Bounds on the magnetization curve of the spin-1 Heisenberg antiferromagnet on the octahedral lattice

Spins 1 sit on the infinite octahedral lattice (corner-sharing octahedra, as the anions of a cubic perovskite). Its 3D cell has three sites (A1 to A3), and A2(−1,0,0) is A2 shifted by (−1,0,0) cells. Each cell's twelve bonds are equivalent, with J = 1: A1–A2, A1–A2(−1,0,0), A1–A2(0,0,1), A1–A2(−1,0,1), A1–A3, A1–A3(−1,0,0), A1–A3(0,1,0), A1–A3(−1,1,0), A2–A3, A2–A3(0,1,0), A2–A3(0,0,−1), A2–A3(0,1,−1).
H = Σ J Sᵢ·Sⱼ − h Σ Sᶻᵢ counts each bond once, with ħ = 1. Bound the ground-state energy per site e at every h ≥ 0, and the field h* at which all spins become polarized.

Decimal bounds and ranges are rounded outwards (lower ends down, upper ends up). Gaps come from the rounded bounds.

Let c be the mean of ⟨S·S⟩ over the bonds, and m that of ⟨Sᶻ⟩. Then e = 4c − hm. A piece with total spin T has Tᶻ ≤ T, so any rising line under its levels, plotted against T, is an operator inequality in Tᶻ. Averaged over the piece's symmetry copies, it holds for these means in any state. S₁, S₂, … are a piece's spins as listed, and a sum of spins shares its letter with its quantum number.

The bond A1–A2 has levels −2, −1, 1 at T = 0, 1, 2, so c ≥ max[−2, 2m − 2, 4m − 3].
(a) On the triangle {A1, A2, A3}, T = S₁+S₂+S₃ gives S₁·S₂ + S₁·S₃ + S₂·S₃ = (1/2)T(T+1) − 3. Its lowest level for each T is −3, −2, 0, 3 at T = 0, 1, 2, 3, and Tᶻ averages to 3m. So
  3c ≥ max[−3, 3m − 3, 6m − 4, 9m − 6].

Minimizing e under these, with c ≤ 1 and |m| ≤ 1, gives a broken line:
h | optimal c | optimal m | e ≥
0 to 4 | −1 | 0 | −4
4 to 8 | −2/3 | 1/3 | −8/3 − (1/3)h
8 to 12 | 0 | 2/3 | −(2/3)h
above 12 | 1 | 1 | 4 − h
As e is concave in h, and its slope is at least −1, only the corners need proof, each by a positive combination of the inequalities:
  h = 0: e = 4c ≥ −4
  h = 4: e = 4(c − m) ≥ −4
  h = 8: e = 4(c − 2m) ≥ −16/3
  h = 12: e = 4(c − 3m) ≥ −8

Trial states give upper bounds. In the cone state the spins have azimuth 0° at A1, 120° at A2, 240° at A3 in every cell, and one polar angle θ. So e ≤ −2 sin²θ + 4 cos²θ − h cos θ, which is least at cos θ = (1/12)h, up to 1.
State 1 has A1 down and the rest up: c = −1/3 and m = 1/3, so e ≤ −4/3 − (1/3)h.
State 2 has all spins up: c = 1 and m = 1, so e ≤ 4 − h.

The pieces are added one at a time below. Gaps are relative to 2.000, the size of the trial energy at h = 0. The last column is what the inequalities allow once e is at most the trial energy, before that is rounded.
h | e ≥ from bonds | with (a) | e ≤ | gap | m over its saturated value
0 | −8.000 | −4.000 | −2.000 (cone) | 100% | ≤ 0.42
2 | −8.000 | −4.000 | −2.166 (cone) | 92% | ≤ 0.53
4 | −8.000 | −4.000 | −2.666 (state 1) | 67% | ≤ 0.67
6 | −8.000 | −4.667 | −3.500 (cone) | 58% | ≤ 0.75
8 | −8.000 | −5.334 | −4.666 (cone) | 33% | 0.16 to 0.84
10 | −9.000 | −6.667 | −6.166 (cone) | 25% | 0.41 to 0.92

Above h = 12 the lower bound equals the polarized state's energy, so h* ≤ 12. The cone is lower than that state up to h = 12. So h* = 12 exactly.